Boundary terms in a cluster bound for the Hubbard model on the Kekulé honeycomb lattice at n = 1

Spin-½ electrons move on an infinite two-dimensional lattice with sites A, B, C, D, E and F in each cell. Each cell's bonds, with the far end's cell offset in brackets, are of two types:
  α (in hexagons): A–B, A–F, B–C, C–D, D–E, E–F, with t = 1
  β (between hexagons): A–D(1,0), B–E(0,1), F–C(1,−1), with t = 0.3
Each site has three bonds.

  H = −Σ_bonds t T_ij + Σ_sites (U/2) q_i²,

with T_ij = Σ_σ (c†_iσ c_jσ + h.c.) and q_i = n_i − 1. Here U = 6. There is n = 1 electron per site, and e is the ground-state energy per site.

Take the cluster A00 B00 C00 D00 F00 E01, with sites numbered 1 to 6 in that order. Sites are named by position, so B10 is site B of cell (1,0). Which equalities between the means of equivalent operators raise its lower bound on e most, starting from equal weights?

Bounds are rounded outwards (lower ones down, upper ones up). Gaps and percentages come from the printed numbers.

Averaging a ground state over the lattice's symmetries keeps its energy and gives equivalent terms equal means. All sites are equivalent. So if a cluster operator h has the same total coefficient, for each type of term, as one cell of H, then 6e = ⟨h⟩, which is at least the lowest level λ of h over all sectors of particle number and Sᶻ. Particle–hole symmetry makes a chemical potential unnecessary. A cluster's means refer to the lowest state of h, or to a mixture if there are several. The cluster has the bonds α 12 15 23 34, β 26. Equal weights give
  h = −1.5(T_12 + T_15 + T_23 + T_34) − 0.9 T_26 + 3(q_1² + q_2² + q_3² + q_4² + q_5² + q_6²),
and e ≥ −0.6646. The largest sector has 400 states. Some of the means that should agree are (uncertified)
  q_1² 0.199, q_2² 0.199, q_4² 0.140, q_6² 0.063;
  T_12 0.775, T_15 1.253.

Upper bounds come from trial states. Uncorrelated sites, filled at random so as to minimize just the on-site terms, have energy 0. A Hartree–Fock state (local spins up to 0.44, hardly any net spin) gives e ≤ −0.3380. Separate strips holding 7/9 of the bonds, in matrix-product states of bond dimension 50, give e ≤ −0.4441. A gap is the distance from a lower bound to −0.4441, relative to the energy 0.4441 gained over the uncorrelated sites.

If operators O₁ and O₂ are equivalent in the lattice, a multiple of O₁ − O₂ may be added to h, and the best one forces ⟨O₁⟩ = ⟨O₂⟩. Below, operators are averaged over the permutations generated by (1 3)(4 5). We write S_i for the spin at i, X_ij = Σ_σ (c†_iσ c_jσ + h.c.)(n_i,−σ − ½), Y_ij = Σ_σ (c†_iσ c_jσ + h.c.)(n_i,−σ − n_j,−σ)² and S_ij = ½ c†_i σ c_j + h.c. (σ being the Pauli matrices). For the five types of operator whose means disagree most, among simple ones on up to three orbitals, imposing just the most violated relation gives
  Y_15 − Y_12, with mean 0.551: e ≥ −0.6365;
  T_15 − T_12, with mean 0.478: e ≥ −0.6429;
  S_1·S_2 − S_1·S_5, with mean 0.302: e ≥ −0.6248;
  q_1² T_34 − q_4² T_12, with mean 0.138: e ≥ −0.6331;
  q_2² T_15 − q_4² T_23, with mean 0.137: e ≥ −0.6240.
Each step below makes such trials and keeps the best, reoptimizing all coefficients. An arrow is a translation, and ~ another symmetry.
step | O₁ | O₂ | their sites | ⟨O₁⟩, ⟨O₂⟩ before | both after | lower bound | its rise as a share of the starting gap
1 | q_2² T_15 | q_4² T_23 | B00 A00 F00 ~ D00 B00 C00 | 0.227, 0.090 | 0.124 | −0.6240 | 18%
2 | Y_15 | Y_12 | A00 F00 ~ A00 B00 | 1.258, 0.464 | 0.793 | −0.5781 | 21%
3 | q_2² | q_6² | B00 ~ E01 | 0.192, 0.028 | 0.165 | −0.5216 | 26%
4 | q_2² | q_4² | B00 ~ D00 | 0.165, 0.108 | 0.148 | −0.5006 | 10%
5 | S_1·S_45 | S_1·S_24 | A00 D00 F00 ~ A00 B00 D00 | 0.172, 0.093 | 0.119 | −0.4958 | 2.2%
6 | S_4·S_5 | S_2·S_4 | D00 F00 ~ B00 D00 | 0.155, 0.122 | 0.127 | −0.4942 | 0.7%
7 | S_4·S_13 | S_1·S_24 | D00 A00 C00 ~ A00 B00 D00 | 0.142, 0.112 | 0.130 | −0.4933 | 0.4%
8 | T_15 | T_12 | A00 F00 ~ A00 B00 | 0.889, 0.875 | 0.878 | −0.4919 | 0.6%
9 | S_4·S_25 | S_2·S_45 | D00 B00 F00 ~ B00 D00 F00 | −0.025, −0.045 | −0.032 | −0.4901 | 0.8%
10 | X_13 | X_45 | A00 C00 ~ D00 F00 | 0.013, −0.011 | 0.014 | −0.4891 | 0.5%
11 | X_13 | X_42 | A00 C00 ~ D00 B00 | 0.014, 0.001 | 0.007 | −0.4881 | 0.5%
12 | q_1² | q_6² | A00 ~ E01 | 0.155, 0.148 | 0.149 | −0.4872 | 0.4%

At step 4 the largest mismatch, 0.112 between S_1·S_2 and S_1·S_5, would have gained 0.0072, against 0.0210 for the one kept. Steps 1, 2, 5, 6, 7, 9, 10 and 11 bring in operators that h did not contain. Rounded to three decimals, the final certificate adds to h
  0.205(q_2² T_15 − q_4² T_23) + 0.363(Y_15 − Y_12) + 1.171(q_2² − q_6²) + 5.652(q_2² − q_4²) − 0.172(S_1·S_45 − S_1·S_24) + 0.276(S_4·S_5 − S_2·S_4) + 0.664(S_4·S_13 − S_1·S_24) + 1.725(T_15 − T_12) + 1.082(S_4·S_25 − S_2·S_45) + 0.2(X_13 − X_45) + 1.63(X_13 − X_42) + 1.786(q_1² − q_6²).
With 0, 1, 2, … electrons the lowest levels are about 18.00, 6.33, −0.23, −2.57, −2.86, −2.922, −2.923, −2.922, −2.86, −2.57, −0.23, 6.33, 18.00. The proved minimum gives e ≥ −2.9229/6 ≥ −0.4872.

Optimizing the weights of H's terms imposes 4 relations and gives −0.4977. Whole families, with P_ij = c†_i↑ c†_i↓ c_j↓ c_j↑ + h.c. and R_kij = c†_k↑ c†_k↓ (c_i↓ c_j↑ + c_j↓ c_i↑) + h.c., add to that:
family | more relations | lower bound | share of that gap closed
+ X_ij | 3 | −0.4878 | 18%
+ q_k² S_i·S_j | 10 | −0.4882 | 18%
+ S_k·S_ij | 4 | −0.4907 | 13%
+ S_i·S_j | 3 | −0.4911 | 12%
+ R_kij | 4 | −0.4918 | 11%
+ q_k² T_ij | 6 | −0.4926 | 10%
+ q_k T_ij | 4 | −0.4933 | 8.2%
+ P_ij | 3 | −0.4946 | 5.8%
+ q_i q_j | 3 | −0.4953 | 4.5%
+ q_i² q_j² | 3 | −0.4955 | 4.1%
+ Y_ij | 1 | −0.4975 | 0.4%
+ the families on up to two orbitals together | 16 | −0.4870 | 20%
+ the families on up to three orbitals together | 44 | −0.4867 | 21%
The first eight families' largest mismatches at the optimized weights are X_13 0.034 against X_42 0.004; q_1² S_2·S_3 −0.032 against q_4² S_2·S_3 −0.046; S_1·S_45 0.177 against S_1·S_24 0.099; S_4·S_5 0.160 against S_2·S_4 0.130; R_125 0.145 against R_213 0.130; q_4² T_15 0.149 against q_4² T_12 0.132; q_2 T_13 −0.130 against q_1 T_25 −0.145; P_24 −0.003 against P_45 −0.023.
The last row took 0.9 s from a warm start, and the twelve chosen relations reach 99.7% of its gain over their starting point.

The gap 0.0426 of the best bound splits among the terms of H by the difference of their uncertified means:
term | coefficient per site | mean in the bound | in the best trial state | part of the gap
q_i² | 3 | 0.1494 | 0.1283 | −0.063
T_ij on α bonds | −1 | 0.8801 | 0.8235 | 0.057
T_ij on β bonds | −0.15 | 0.3656 | 0.0368 | 0.049

Result: −0.4867 ≤ e ≤ −0.4441, a gap of 9.6%. The lower bound comes from adding the families on up to three orbitals together, by a separate certificate that is not shown. The best mean-field energy found, −0.3380, is too high by 0.1061 to 0.1487.